Choosing moments to bound the energy of a seven-site cluster with 12 bonds in the Hubbard model

The seven sites have one orbital each, and the 12 bonds are 1–2–…–7, 1–6, 1–7, 2–7, 3–6, 4–7 and 5–7. The Hamiltonian is H = −Σ tᵢⱼhᵢⱼ + U Σ nᵢ↑nᵢ↓, where hᵢⱼ = Σσ (c†ᵢσ cⱼσ + h.c.) hops along a bond. The hopping tᵢⱼ is 2 on 1–2 and 4–5, and 1 on the other bonds, with U = 3.

E₀ is the lowest energy of this finite lattice model with seven electrons. Which of 10 families of constraints raise a lower bound on it most?

Bounds are rounded outwards (lower ones down, upper ones up), and in the table of candidates, shares between 1.5% and 2% are rounded down. Unless stated otherwise, gaps and percentages come from the printed numbers.

The one-electron levels are −4.072, −2, −0.355, 0, 1.350, 2 and 3.077, so seven free electrons leave an open shell, with one in the orbital at 0, at a total of −12.85. With the interaction, the best determinant found gives E₀ ≤ −7.863, and a Lanczos vector of spin 1/2 over 1225 determinants gives E₀ ≤ −8.418. Their difference, 0.555, serves as the correlation energy.

A ground state chosen with total Sᶻ = ½ makes the matrix ⟨A†B⟩ positive semidefinite for A, B in any list of operators, and has ⟨A†(Σnᵢ − 7)⟩ = ⟨A†(Sᶻ − ½)⟩ = 0, so the least ⟨H⟩ under these conditions is a lower bound. The first list has 1, cᵢσ, nᵢ, nᵢ↑nᵢ↓, cᵢ↑cᵢ↓, the spins Sᵢ and their adjoints. Averaging over the symmetry (1↔5, 2↔4) leaves 178 unknown moments, and the bound is −12.276. No state has the optimal moments found. They make site 1 empty, single and double with probabilities p₀ = 0.000, p₁ = 1.000 and p₂ = 0.000, for which Cauchy–Schwarz limits √(⟨h₁₂⟩² + ⟨h₁₆⟩² + ⟨h₁₇⟩²) to √(8p₁)(√p₀ + √p₂) = 0.00, yet they have √(1.435² + 0.593² + 1.051²) = 1.87.

At site 1 the equations of motion are
  [c₁↑, H] = −2c₂↑ − c₆↑ − c₇↑ + 3n₁↓c₁↑,
  [n₁↓c₁↑, H] = 3n₁↓c₁↑ − 2(n₁↓c₂↑ − S⁻₁c₂↓ + c†₂↓c₁↑c₁↓) − (n₁↓c₆↑ − S⁻₁c₆↓ + c†₆↓c₁↑c₁↓) − (n₁↓c₇↑ − S⁻₁c₇↓ + c†₇↓c₁↑c₁↓).
They suggest some of these 10 candidates, each taken together with adjoints, spin-rotated images and i ↔ j:
- Hubbard operators: nᵢ↓cᵢ↑ on the 7 sites
- bond hops: c†ᵢσ cⱼσ′ on the 12 bonds
- spin-dressed electrons: Sᶻᵢcⱼ↑ + S⁻ᵢcⱼ↓ on the 12 bonds
- pair-dressed holes: c†ⱼ↓cᵢ↑cᵢ↓ on the 12 bonds
- spin twists: Sᵢ×Sⱼ on the 12 bonds
- distant spin dressings: Sᶻᵢcₖ↑ + S⁻ᵢcₖ↓ on the 9 pairs i, k two bonds apart
- distant pairs: cᵢσ cₖσ′ on the 9 pairs i, k two bonds apart
- two-site density matrices: ρ ⪰ 0 on the 12 bonds
- three-site density matrices: ρ ⪰ 0 on the 23 connected triples
- stationarity conditions: ⟨[H, A†B]⟩ = 0, true of any eigenstate, for A and B of the form cᵢ↑ or nᵢ↓cᵢ↑

Each round tries every candidate left. The table gives the share of the remaining gap that it closes, and the best is kept. A row ends when its family is kept, and too large means over 3500 moments. We stop after six rounds. Figures for sets whose bounds aren't printed use unrounded values.

candidate | round 1 | round 2 | round 3 | round 4 | round 5 | round 6
Hubbard operators | 83%
bond hops | 73% | 15% | 7% | 4% | 13%
spin-dressed electrons | <0.1% | 69%
pair-dressed holes | 41% | 9% | 14% | 14%
spin twists | 0% | 0% | 0.4% | 0.1% | 0.1% | 1%
distant spin dressings | <0.1% | 33% | 56%
distant pairs | 13% | 0% | 1.7% | 0% | <0.1% | 0.5%
two-site density matrices | 36% | 3% | 1% | 0.2% | 4% | 1%
three-site density matrices | 68% | 42% | 20% | 12% | too large | too large
stationarity conditions | 0% | 1% | 2% | 3% | 7% | 4%

round | added | moments | largest block | seconds for the kept set | E₀ ≥ | gap/correlation energy
1 | Hubbard operators | 252 | 14 | 0.08 | −9.093 | 122%
2 | spin-dressed electrons | 772 | 24 | 0.8 | −8.628 | 38%
3 | distant spin dressings | 1393 | 34 | 2.4 | −8.511 | 17%
4 | pair-dressed holes | 2322 | 48 | 6.4 | −8.498 | 14%
5 | bond hops | 2602 | 48 | 12 | −8.488 | 13%
6 | stationarity conditions | 2640 | 48 | 12 | −8.485 | 12%

The spin-dressed electrons work together with the Hubbard operators: they raise the bound by 0.001 in round 1, but by 0.465 in round 2. Once the Hubbard operators are in, the gain from bond hops falls from 2.817 to 0.104. Leaving one family out of the final set multiplies its gap by 6.5 (Hubbard operators), 3.9 (spin-dressed electrons), 2.2 (distant spin dressings), 1.30 (pair-dressed holes), 1.12 (bond hops) and 1.04 (stationarity conditions).

Here are some uncertified moments of the optima found, beside the symmetry-averaged trial state's. Spin correlations are left out where the energy needn't fix them yet.

moment | round 1 | round 2 | round 6 | trial state
⟨n₁⟩ | 0.963 | 0.915 | 0.912 | 0.905
⟨n₂⟩ | 1.008 | 1.001 | 0.991 | 0.988
⟨n₃⟩ | 1.081 | 1.196 | 1.248 | 1.280
⟨n₆⟩ | 1.009 | 1.020 | 0.993 | 0.987
⟨n₇⟩ | 0.968 | 0.953 | 0.954 | 0.948
⟨n₁↑n₁↓⟩ | 0.130 | 0.136 | 0.140 | 0.144
⟨n₂↑n₂↓⟩ | 0.145 | 0.167 | 0.170 | 0.176
⟨n₃↑n₃↓⟩ | 0.144 | 0.257 | 0.306 | 0.337
⟨n₆↑n₆↓⟩ | 0.078 | 0.099 | 0.078 | 0.075
⟨n₇↑n₇↓⟩ | 0.080 | 0.121 | 0.126 | 0.134
⟨h₁₂⟩ | 1.413 | 1.432 | 1.442 | 1.453
⟨h₁₆⟩ | 0.513 | 0.489 | 0.442 | 0.432
⟨h₁₇⟩ | 0.774 | 0.907 | 0.950 | 0.981
⟨h₂₃⟩ | 0.732 | 0.853 | 0.891 | 0.910
⟨h₂₇⟩ | 0.437 | 0.318 | 0.296 | 0.296
⟨S₁·S₂⟩ | – | −0.300 | −0.300 | −0.293
⟨S₁·S₆⟩ | – | −0.065 | −0.047 | −0.043
⟨S₁·S₇⟩ | – | −0.155 | −0.168 | −0.167
⟨S₂·S₃⟩ | – | −0.157 | −0.148 | −0.143

The mean occupations per one-electron orbital, each rounded on its own, are:

level | round 1 | round 2 | round 6 | trial state
−4.072 | 1.987 | 1.966 | 1.959 | 1.959
−2.000 | 1.956 | 1.942 | 1.940 | 1.948
−0.355 | 1.418 | 1.638 | 1.740 | 1.795
0.000 | 1.115 | 1.122 | 1.037 | 1.020
1.350 | 0.364 | 0.215 | 0.191 | 0.158
2.000 | 0.111 | 0.056 | 0.058 | 0.049
3.077 | 0.048 | 0.061 | 0.075 | 0.072

With the multipliers checked in interval arithmetic, the families kept give −8.485 ≤ E₀ ≤ −8.418. For other values of U, here is the bracket with the first list and Hubbard operators, and the share of it that one more family closes. Families that would need 1800 moments or more in the original model are left out.

U | −8 | −2 | 1 | 2 | 4 | 8 | 16
E₀ ≤ | −30.983 | −16.647 | −11.193 | −9.708 | −7.336 | −4.808 | −2.768
E₀ ≥ | −32.593 | −16.961 | −11.283 | −10.048 | −8.313 | −6.060 | −3.717
bond hops | 9% | 12% | 6% | 12% | 15% | 13% | 9%
spin-dressed electrons | 14% | 25% | 64% | 68% | 69% | 76% | 84%
pair-dressed holes | 22% | 25% | 17% | 10% | 9% | 7% | 5%
spin twists | 0% | 0% | 0% | 0% | 0% | 0% | 0%
distant spin dressings | 15% | 48% | 50% | 41% | 27% | 21% | 12%
distant pairs | 0% | 0% | 0% | 0% | 0% | 0% | 0%
two-site density matrices | 12% | 3% | 2% | 2% | 4% | 6% | 8%
stationarity conditions | 5% | 11% | 7% | 3% | 0.2% | <0.1% | 0.1%